# What squares of pair operators can't prove: two C–H σ bonds of propiolactone

Propiolactone (C₃H₄O₂, SMILES O=C1CCO1, with its heavy atoms numbered from the left). Bond lengths in Å: C3–H6, C3–H7 1.09. We keep 4 electrons in 4 localized RHF/6-31G orbitals, and freeze the other 34. Filled in the mean field: 1 = σ(C3–H6), 2 = σ(C3–H7). Empty: 3 = σ*(C3–H6), 4 = σ*(C3–H7).

H = Σ h_pq E_pq + ½ Σ (pq|rs) (E_pq E_rs − δ_qr E_ps), where E_pq = a†_p↑ a_q↑ + a†_p↓ a_q↓. It is defined by these rounded integrals, in units of 5 millihartree, with h_pq = h_qp and (pq|rs) = (qp|rs) = (rs|pq). Any others are zero.
h11 = −442, h22 = −442, h33 = −266, h44 = −266, h12 = −28, h13 = −36, h14 = −11, h23 = −11, h24 = −36, h34 = −7
(11|11) = 136, (11|22) = 82, (11|33) = 127, (11|44) = 83, (22|22) = 136, (22|33) = 83, (22|44) = 127, (33|33) = 129, (33|44) = 84, (44|44) = 129
(12|12) = 4, (13|13) = 31, (14|14) = 4, (23|23) = 4, (24|24) = 31, (34|34) = 4
(11|12) = 4, (11|14) = 2, (11|23) = 5, (11|24) = 20, (11|34) = 1, (22|12) = 4, (22|13) = 20, (22|14) = 5, (22|23) = 2, (22|34) = 1, (33|12) = 3, (33|13) = −3, (33|14) = 1, (33|23) = 4, (33|24) = 20, (44|12) = 3, (44|13) = 20, (44|14) = 4, (44|23) = 1, (44|24) = −3
(12|13) = 1, (12|14) = 4, (12|23) = 4, (12|24) = 1, (12|34) = 3, (13|14) = 1, (13|23) = −1, (13|24) = 8, (13|34) = −1, (14|23) = 3, (14|24) = −1, (14|34) = 4, (23|24) = 1, (23|34) = 4, (24|34) = −1

Proved bounds are rounded outwards, and gaps and percentages come from the printed numbers. Means, estimates and other approximate numbers below are rounded one at a time, so a list of them can miss its exact total in the last digit, and one that shows as zero may just be small.

A lower bound L on the lowest energy E of 4 electrons is proved by writing H − L as a sum of squares |A|² = A†A, plus terms that vanish for 4 electrons. Suppose that each A is a linear combination of annihilators and products of two annihilators, or is the adjoint of one. These are the D and Q conditions on the two-electron density matrix. How high can L be? It can't exceed the mean of H under any linear rule for taking means that gives 1 the mean 1, those vanishing terms the mean 0, and each such square a nonnegative mean, even if no state has those means. The aim is to build such a rule by hand, with as low an energy as possible, and then to find a square of another type that rules it out.

## How pairs couple

The mean-field determinant Φ = |2200⟩ has the energy −2·442 − 2·442 + 136 + 136 + 4·82 − 2·4 = −1176. Let P_pp = a_p↓ a_p↑ and P_pq = a_q↓ a_p↑ + a_p↓ a_q↑ remove singlet pairs, and let R_pq = (√2 a_q↑ a_p↑, a_q↓ a_p↑ + a_q↑ a_p↓, √2 a_q↓ a_p↓) remove a triplet pair. Write P12 for P_pq with p = 1 and q = 2, and so on. Each of these operators with p ≠ q is √2 times a normalized one.

H moves a normalized pair from the filled orbitals i, j to the empty orbitals a, b with the amplitude (ia|jb) + (ib|ja) for a singlet and (ia|jb) − (ib|ja) for a triplet, except that each doubly occupied orbital brings a factor 1/√2. Where that factor occurs once, we use 0.7, which keeps the numbers rational and just shrinks that excitation by 1%.

| singlet from | to 33 | to 34 | to 44 |
| --- | --- | --- | --- |
| 11 | 31 | 1.4 | 4 |
| 12 | −1.4 | 11 | −1.4 |
| 22 | 4 | 1.4 | 31 |

| triplet from | to 34 |
| --- | --- |
| 12 | 5 |

## A density matrix that no state has

In a real state, each excitation with the amplitude t has to be paid for with a probability t² of being excited. But pair operators can't tell whether several excitations share the same probability. Choose some filled orbitals and as many empty ones, and let Ω be Φ with all the electrons of the first moved into the second. Match the pairs in the first set one-to-one with those in the second, singlets with singlets and triplets with triplets, and let χ be the sum of those pair excitations of Φ, each with the sign that lowers the energy. Then take means with
ρ = (|Φ⟩⟨Φ| + t |χ⟩⟨Φ| + t |Φ⟩⟨χ| + t² |Ω⟩⟨Ω|)/(1 + t²).
With two or more orbitals in each set, this isn't a positive operator. But if A removes two electrons, with the vectors of coefficients x on the chosen filled pairs and y on the chosen empty ones, then |AΦ| ≥ |x|, |AΩ| ≥ |y| and |⟨Aχ|AΦ⟩| ≤ |x||y|. So the mean of |A|² is at least (|x| − t|y|)²/(1 + t²) ≥ 0. The same holds if A adds two, with x and y exchanged, and operators that add or remove one electron don't see χ at all. With v = −⟨χ|H|Φ⟩, which is the sum of the sizes of the matched amplitudes with each triplet counted three times, and Δ for the energy of Ω above Φ, the mean of H lies (2tv − t²Δ)/(1 + t²) below that in Φ. The best t makes this √(Δ²/4 + v²) − Δ/2. Of the choices that empty just one orbital, the table has only the main ones.

| emptied | filled | v for the best matching | Δ | lowering |
| --- | --- | --- | --- | --- |
| 1 | 3 | 31 | 349 | 2.73 |
| 2 | 4 | 31 | 349 | 2.73 |
| 12 | 34 | 31 + 11 + 31 + 3·5 = 88 | 698 | 10.92 |

The best choice has Ω = |0022⟩ and
χ = (−P33†P11 − 0.5 P34†P12 − P44†P22 − 0.5 R34†·R12) Φ.
The best t is the unrounded lowering divided by v, so take t = 0.12. The mean of H is then −1176 − 11.0688/1.0144 ≤ −1186.91, and no proof from these squares can give a higher L.

For comparison, diagonalizing gives E ≈ −1182.00, and solving the semidefinite program shows that the best such proof gives L ≈ −1188.71 (both computed, not proved). So the true correlation energy is about 6.00, these squares allow 12.71, and ρ accounts for 73% of the difference.

## Looking for a square that it makes negative

The flaw in ρ is that one rare event, Ω, supports many excitations at once. An operator that undoes one electron's excitation can see that, because it meets every pair excitation that this electron is part of. So try squares of A + Σ c B, where A is E_ia, or the spin vector S_ia = ½ a_i† σ a_a with σ the Pauli matrices, and each B is an excitation E_bj or S_bj. Here i and j are among the orbitals that Ω empties, and a and b among those that it fills. Leaving out the factor 1/(1 + t²), the mean of |E_ia|² is 2t², from Ω, that of |E_bj|² is 2, from Φ, and that of E_ia†E_bj is t m, where m = ⟨χ|E_ai E_bj|Φ⟩. Different B have no cross terms. The best coefficients are therefore c = −t m/2, and leave (2 − Σ m²/2) t². For spin vectors, with m = ⟨χ|S_ai·S_bj|Φ⟩, each 2 becomes 1.5.

| A | m | lowest mean, divided by t² |
| --- | --- | --- |
| E13 | −2 with E31, −4 with E42 | −8.00 |
| E24 | −4 with E31, −2 with E42 | −8.00 |

The lowest mean is exactly zero for the other choices of A, which are E14, E23, S13, S14, S23 and S24.

So ρ fails the G condition. Take the square |E13 + 0.12 E31 + 0.24 E42|². Its values in Φ, between Φ and χ, and in Ω are 0.144, −1.2 and 2, so its mean is
(0.144 − 2.4 t + 2 t²)/(1 + t²) ≈ −0.11.
A square can't have a negative mean in any state, so no state, pure or mixed, has the one- and two-electron density matrices of ρ.

## What such squares add to the proof

A square can raise L only if it is negative under every rule that reaches L, and it stays useful in a tight proof only if it is nearly zero in the true ground state. These can pull apart, so beside each of the most negative ones, up to five in all, try the same operators with the coefficients that make it smallest in the ground state. The last column is the rise in the best L when that one square is allowed too (computed, not proved).

| operator to square | mean with ρ | mean in the ground state | rise in L |
| --- | --- | --- | --- |
| E13 + 0.12 E31 + 0.24 E42 | −0.114 | 0.093 | 0.29 |
| E13 + 0.09 E31 + 0.03 E42 | −0.025 | 0.000 | 2.53 |
| E24 + 0.24 E31 + 0.12 E42 | −0.114 | 0.093 | 0.29 |
| E24 + 0.03 E31 + 0.09 E42 | −0.025 | 0.000 | 2.53 |

## Result

It is proved that squares of pair operators alone can't give a bound above −1186.91 for this Hamiltonian, which is about 25 millihartree below the computed E. With all the squares in the last table they would give about −1184.37, and with every square of a one-electron operator (the full G condition) about −1182.19.

# The same method for two C–H σ bonds of propiolactone with its C3–H6 and C3–H7 bonds stretched to 2.25 Å

Propiolactone (C₃H₄O₂, SMILES O=C1CCO1, with its heavy atoms numbered from the left), with its C3–H6 and C3–H7 bonds stretched from 1.09 to 2.25 Å. We keep 4 electrons in 4 localized RHF/6-31G orbitals, and freeze the other 34. Filled in the mean field: 1 = σ(C3–H6), 2 = σ(C3–H7). Empty: 3 = σ*(C3–H6), 4 = σ*(C3–H7).

H = Σ h_pq E_pq + ½ Σ (pq|rs) (E_pq E_rs − δ_qr E_ps), where E_pq = a†_p↑ a_q↑ + a†_p↓ a_q↓. It is defined by these rounded integrals, in units of 5 millihartree, with h_pq = h_qp and (pq|rs) = (qp|rs) = (rs|pq). Any others are zero.
h11 = −284, h22 = −284, h33 = −247, h44 = −247, h12 = −22, h13 = −35, h14 = −4, h23 = −4, h24 = −35, h34 = 1
(11|11) = 88, (11|22) = 56, (11|33) = 89, (11|44) = 57, (22|22) = 88, (22|33) = 57, (22|44) = 89, (33|33) = 96, (33|44) = 59, (44|44) = 96
(12|12) = 4, (13|13) = 33, (14|14) = 4, (23|23) = 4, (24|24) = 33, (34|34) = 4
(11|12) = 5, (11|13) = 3, (11|14) = −3, (11|23) = 7, (11|24) = 17, (11|34) = −1, (22|12) = 5, (22|13) = 17, (22|14) = 7, (22|23) = −3, (22|24) = 3, (22|34) = −1, (33|12) = 4, (33|13) = −1, (33|14) = −4, (33|23) = 6, (33|24) = 19, (33|34) = −2, (44|12) = 4, (44|13) = 19, (44|14) = 6, (44|23) = −4, (44|24) = −1, (44|34) = −2
(12|13) = 7, (12|14) = 2, (12|23) = 2, (12|24) = 7, (13|14) = 3, (13|23) = −2, (13|24) = 10, (13|34) = −6, (14|24) = −2, (14|34) = 2, (23|24) = 3, (23|34) = 2, (24|34) = −6

A lower bound L on the lowest energy E of 4 electrons is proved by writing H − L as a sum of squares |A|² = A†A, plus terms that vanish for 4 electrons. Suppose that each A is a linear combination of annihilators and products of two annihilators, or is the adjoint of one.

## How pairs couple

The mean-field determinant Φ = |2200⟩ has the energy −2·284 − 2·284 + 88 + 88 + 4·56 − 2·4 = −744.

| singlet from | to 33 | to 34 | to 44 |
| --- | --- | --- | --- |
| 11 | 33 | 4.2 | 4 |
| 12 | −2.8 | 10 | −2.8 |
| 22 | 4 | 4.2 | 33 |

| triplet from | to 34 |
| --- | --- |
| 12 | 10 |

## A density matrix that no state has

Of the choices that empty just one orbital, the table has only the main ones.

| emptied | filled | v for the best matching | Δ | lowering |
| --- | --- | --- | --- | --- |
| 1 | 3 | 33 | 86 | 11.20 |
| 2 | 4 | 33 | 86 | 11.20 |
| 12 | 34 | 33 + 10 + 33 + 3·10 = 106 | 176 | 49.77 |

The best choice has Ω = |0022⟩ and
χ = (−P33†P11 − 0.5 P34†P12 − P44†P22 − 0.5 R34†·R12) Φ.
The best t is the unrounded lowering divided by v, so take t = 0.47. The mean of H is then −744 − 60.7616/1.2209 ≤ −793.76, and no proof from these squares can give a higher L.

For comparison, diagonalizing gives E ≈ −769.18, and solving the semidefinite program shows that the best such proof gives L ≈ −804.00 (both computed, not proved). So the true correlation energy is about 25.18, these squares allow 60.00, and ρ accounts for 71% of the difference.

## Looking for a square that it makes negative

| A | m | lowest mean, divided by t² |
| --- | --- | --- |
| E13 | −2 with E31, −4 with E42 | −8.00 |
| E24 | −4 with E31, −2 with E42 | −8.00 |

The lowest mean is exactly zero for the other choices of A, which are E14, E23, S13, S14, S23 and S24.

So ρ fails the G condition. Take the square |E13 + 0.47 E31 + 0.94 E42|². Its values in Φ, between Φ and χ, and in Ω are 2.209, −4.7 and 2, so its mean is
(2.209 − 9.4 t + 2 t²)/(1 + t²) ≈ −1.4.
A square can't have a negative mean in any state, so no state, pure or mixed, has the one- and two-electron density matrices of ρ.

## What such squares add to the proof

The last column is the rise in the best L when that one square is allowed too (computed, not proved).

| operator to square | mean with ρ | mean in the ground state | rise in L |
| --- | --- | --- | --- |
| E13 + 0.47 E31 + 0.94 E42 | −1.447 | 1.471 | 7.29 |
| E13 + 0.35 E31 + 0.04 E42 | −0.097 | 0.014 | 0.00 |
| E24 + 0.94 E31 + 0.47 E42 | −1.447 | 1.471 | 7.29 |
| E24 + 0.04 E31 + 0.35 E42 | −0.097 | 0.014 | 0.00 |

## Result

It is proved that squares of pair operators alone can't give a bound above −793.76 for this Hamiltonian, which is about 123 millihartree below the computed E. With all the squares in the last table they would give about −796.61, and with every square of a one-electron operator (the full G condition) about −769.88.

# The same method for 4 electrons in 4 orbitals of propiolactone with its C3–H6 and C3–H7 bonds stretched to 2.80 Å

Propiolactone (C₃H₄O₂, SMILES O=C1CCO1, with its heavy atoms numbered from the left), with its C3–H6 and C3–H7 bonds stretched from 1.09 to 2.80 Å. We keep 4 electrons in 4 localized RHF/6-31G orbitals, and freeze the other 34. Filled in the mean field: 1 = σ(H6–C3–H7), 2 = sp(C3). Empty: 3 = σ*(H6–C3–H7), 4 = p(C3).

H = Σ h_pq E_pq + ½ Σ (pq|rs) (E_pq E_rs − δ_qr E_ps), where E_pq = a†_p↑ a_q↑ + a†_p↓ a_q↓. It is defined by these rounded integrals, in units of 5 millihartree, with h_pq = h_qp and (pq|rs) = (qp|rs) = (rs|pq). Any others are zero.
h11 = −219, h22 = −309, h33 = −216, h44 = −247, h14 = −28, h23 = 33
(11|11) = 60, (11|22) = 54, (11|33) = 64, (11|44) = 54, (22|22) = 105, (22|33) = 59, (22|44) = 91, (33|33) = 71, (33|44) = 56, (44|44) = 100
(12|12) = 10, (13|13) = 32, (14|14) = 14, (23|23) = 16, (24|24) = 12, (34|34) = 11
(11|14) = −5, (11|23) = 4, (22|14) = 18, (22|23) = −27, (33|14) = −7, (33|23) = 3, (44|14) = 21, (44|23) = −20
(12|13) = 14, (12|24) = 4, (12|34) = −10, (13|24) = −5, (13|34) = −17, (14|23) = −13, (24|34) = −2

A lower bound L on the lowest energy E of 4 electrons is proved by writing H − L as a sum of squares |A|² = A†A, plus terms that vanish for 4 electrons. Suppose that each A is a linear combination of annihilators and products of two annihilators, or is the adjoint of one.

## How pairs couple

The mean-field determinant Φ = |2200⟩ has the energy −2·219 − 2·309 + 60 + 105 + 4·54 − 2·10 = −695.

| singlet from | to 33 | to 34 | to 44 |
| --- | --- | --- | --- |
| 11 | 32 | 0 | 14 |
| 12 | 0 | −18 | 0 |
| 22 | 16 | 0 | 12 |

| triplet from | to 34 |
| --- | --- |
| 12 | 8 |

## A density matrix that no state has

Of the choices that empty just one orbital, the table has only the main ones.

| emptied | filled | v for the best matching | Δ | lowering |
| --- | --- | --- | --- | --- |
| 1 | 3 | 32 | 25 | 21.85 |
| 12 | 34 | 32 + 18 + 12 + 3·8 = 86 | 142 | 40.52 |

The best choice has Ω = |0022⟩ and
χ = (−P33†P11 + 0.5 P34†P12 − P44†P22 − 0.5 R34†·R12) Φ.
The best t is the unrounded lowering divided by v, so take t = 0.47. The mean of H is then −695 − 49.4722/1.2209 ≤ −735.52, and no proof from these squares can give a higher L.

For comparison, diagonalizing gives E ≈ −729.24, and solving the semidefinite program shows that the best such proof gives L ≈ −773.08 (both computed, not proved). So the true correlation energy is about 34.24, these squares allow 78.08, and ρ accounts for 14% of the difference.

## Looking for a square that it makes negative

| A | m | lowest mean, divided by t² |
| --- | --- | --- |
| E13 | −2 with E31, −2 with E42 | −2.00 |
| E14 | 4 with E32 | −6.00 |
| E23 | 4 with E41 | −6.00 |
| E24 | −2 with E31, −2 with E42 | −2.00 |
| S13 | 1.5 with S31, −1.5 with S42 | −1.50 |
| S14 | none | 1.50 |
| S23 | none | 1.50 |
| S24 | −1.5 with S31, 1.5 with S42 | −1.50 |

So ρ fails the G condition. Take the square |E14 − 0.94 E32|². Its values in Φ, between Φ and χ, and in Ω are 1.7672, −3.76 and 2, so its mean is
(1.7672 − 7.52 t + 2 t²)/(1 + t²) ≈ −1.1.
A square can't have a negative mean in any state, so no state, pure or mixed, has the one- and two-electron density matrices of ρ.

## What such squares add to the proof

The last column is the rise in the best L when that one square is allowed too (computed, not proved).

| operator to square | mean with ρ | mean in the ground state | rise in L |
| --- | --- | --- | --- |
| E13 + 0.47 E31 + 0.47 E42 | −0.362 | 0.459 | 0.77 |
| E13 + 0.66 E31 − 0.02 E42 | 0.091 | 0.008 | 0.00 |
| E14 − 0.94 E32 | −1.086 | 0.473 | 0.92 |
| E14 − 0.36 E32 | −0.535 | 0.015 | 0.52 |
| E23 − 0.94 E41 | −1.086 | 0.475 | 0.92 |
| E23 − 0.36 E41 | −0.535 | 0.018 | 0.59 |
| E24 + 0.47 E31 + 0.47 E42 | −0.362 | 0.473 | 0.77 |
| E24 − 0.04 E31 + 0.16 E42 | 0.222 | 0.006 | 0.00 |
| S13 − 0.47 S31 + 0.47 S42 | −0.271 | 0.241 | 0.00 |
| S13 − 0.6 S31 + 0.11 S42 | −0.091 | 0.070 | 0.00 |

## Result

It is proved that squares of pair operators alone can't give a bound above −735.52 for this Hamiltonian, which is about 31 millihartree below the computed E. With all the squares in the last table they would give about −772.16, and with every square of a one-electron operator (the full G condition) about −729.96.

# The same method for 6 electrons in 5 orbitals of the formamidinium ion

The formamidinium ion (CH₅N₂⁺, SMILES NC=[NH2+], with its heavy atoms numbered from the left). Bond lengths in Å: N1–C, C–N3 1.30; N1–H4 1.01. We keep 6 electrons in 5 delocalized RHF/6-31G orbitals, named by their main parts, and freeze the other 18. Filled in the mean field: 1 = σ(N1–H4), 2 = π(N1–C) + π(C–N3), 3 = π(N1–C) − π(C–N3). Empty: 4 = π*(N1–C–N3), 5 = σ*(N1–H4).

H = Σ h_pq E_pq + ½ Σ (pq|rs) (E_pq E_rs − δ_qr E_ps), where E_pq = a†_p↑ a_q↑ + a†_p↓ a_q↓. It is defined by these rounded integrals, in units of 5 millihartree, with h_pq = h_qp and (pq|rs) = (qp|rs) = (rs|pq). Any others are zero.
h11 = −662, h22 = −517, h33 = −499, h44 = −432, h55 = −436, h15 = −62, h23 = −55, h24 = −19, h34 = −42
(11|11) = 154, (11|22) = 72, (11|33) = 78, (11|44) = 69, (11|55) = 136, (22|22) = 84, (22|33) = 82, (22|44) = 88, (22|55) = 65, (33|33) = 88, (33|44) = 78, (33|55) = 71, (44|44) = 103, (44|55) = 63, (55|55) = 135
(12|12) = 3, (13|13) = 5, (14|14) = 3, (15|15) = 34, (23|23) = 32, (24|24) = 20, (25|25) = 2, (34|34) = 18, (35|35) = 2, (45|45) = 1
(11|15) = 12, (11|23) = 30, (11|24) = 11, (11|34) = 23, (22|15) = 13, (22|24) = −1, (33|15) = 15, (33|24) = 12, (44|15) = 13, (44|24) = −13, (55|23) = 25, (55|24) = 10, (55|34) = 20
(12|13) = 4, (12|14) = 3, (12|25) = 2, (12|35) = 2, (12|45) = 2, (13|14) = 4, (13|25) = 2, (13|35) = 3, (13|45) = 2, (14|25) = 2, (14|35) = 2, (14|45) = 2, (15|23) = 11, (15|24) = 4, (15|34) = 8, (23|34) = 23, (25|35) = 2, (25|45) = 1, (35|45) = 2

A lower bound L on the lowest energy E of 6 electrons is proved by writing H − L as a sum of squares |A|² = A†A, plus terms that vanish for 6 electrons. Suppose that each A is a linear combination of annihilators and products of two annihilators, or is the adjoint of one.

## How pairs couple

The mean-field determinant Φ = |22200⟩ has the energy −2·662 − 2·517 − 2·499 + 154 + 84 + 88 + 4·72 + 4·78 + 4·82 − 2·3 − 2·5 − 2·32 = −2182.

| singlet from | to 44 | to 45 | to 55 |
| --- | --- | --- | --- |
| 11 | 3 | 0 | 34 |
| 12 | 0 | 6 | 0 |
| 13 | 0 | 10 | 0 |
| 22 | 20 | 0 | 2 |
| 23 | 0 | 0 | 2.8 |
| 33 | 18 | 0 | 2 |

| triplet from | to 45 |
| --- | --- |
| 12 | −2 |
| 13 | −6 |
| 23 | 0 |

## A density matrix that no state has

Of the choices that empty just one orbital, the table has only the main ones.

| emptied | filled | v for the best matching | Δ | lowering |
| --- | --- | --- | --- | --- |
| 1 | 5 | 34 | 385 | 2.98 |
| 2 | 4 | 20 | 189 | 2.09 |
| 3 | 4 | 18 | 165 | 1.94 |
| 12 | 45 | 34 + 6 + 20 + 3·2 = 66 | 580 | 7.42 |
| 13 | 45 | 34 + 10 + 18 + 3·6 = 80 | 552 | 11.36 |
| 23 | 45 | 20 + 2.8 = 22.8 | 510 | 1.02 |

The best choice has Ω = |02022⟩ and
χ = (−P55†P11 − 0.5 P45†P13 − P44†P33 + 0.5 R45†·R13) Φ.
The best t is the unrounded lowering divided by v, so take t = 0.14. The mean of H is then −2182 − 11.5808/1.0196 ≤ −2193.35, and no proof from these squares can give a higher L.

For comparison, diagonalizing gives E ≈ −2189.37, and solving the semidefinite program shows that the best such proof gives L ≈ −2197.27 (both computed, not proved). So the true correlation energy is about 7.37, these squares allow 15.27, and ρ accounts for 50% of the difference.

## Looking for a square that it makes negative

| A | m | lowest mean, divided by t² |
| --- | --- | --- |
| E15 | −2 with E51, −4 with E43 | −8.00 |
| E34 | −4 with E51, −2 with E43 | −8.00 |

The lowest mean is exactly zero for the other choices of A, which are E14, E35, S14, S15, S34 and S35.

So ρ fails the G condition. Take the square |E15 + 0.14 E51 + 0.28 E43|². Its values in Φ, between Φ and χ, and in Ω are 0.196, −1.4 and 2, so its mean is
(0.196 − 2.8 t + 2 t²)/(1 + t²) ≈ −0.15.
A square can't have a negative mean in any state, so no state, pure or mixed, has the one- and two-electron density matrices of ρ.

## What such squares add to the proof

The last column is the rise in the best L when that one square is allowed too (computed, not proved).

| operator to square | mean with ρ | mean in the ground state | rise in L |
| --- | --- | --- | --- |
| E15 + 0.14 E51 + 0.28 E43 | −0.154 | 0.120 | 0.86 |
| E15 + 0.09 E51 + 0.04 E43 | −0.036 | 0.001 | 2.76 |
| E34 + 0.28 E51 + 0.14 E43 | −0.154 | 0.119 | 0.55 |
| E34 + 0.04 E51 + 0.1 E43 | −0.038 | 0.000 | 0.42 |

## Result

It is proved that squares of pair operators alone can't give a bound above −2193.35 for this Hamiltonian, which is about 20 millihartree below the computed E. With all the squares in the last table they would give about −2194.40, and with every square of a one-electron operator (the full G condition) about −2189.65.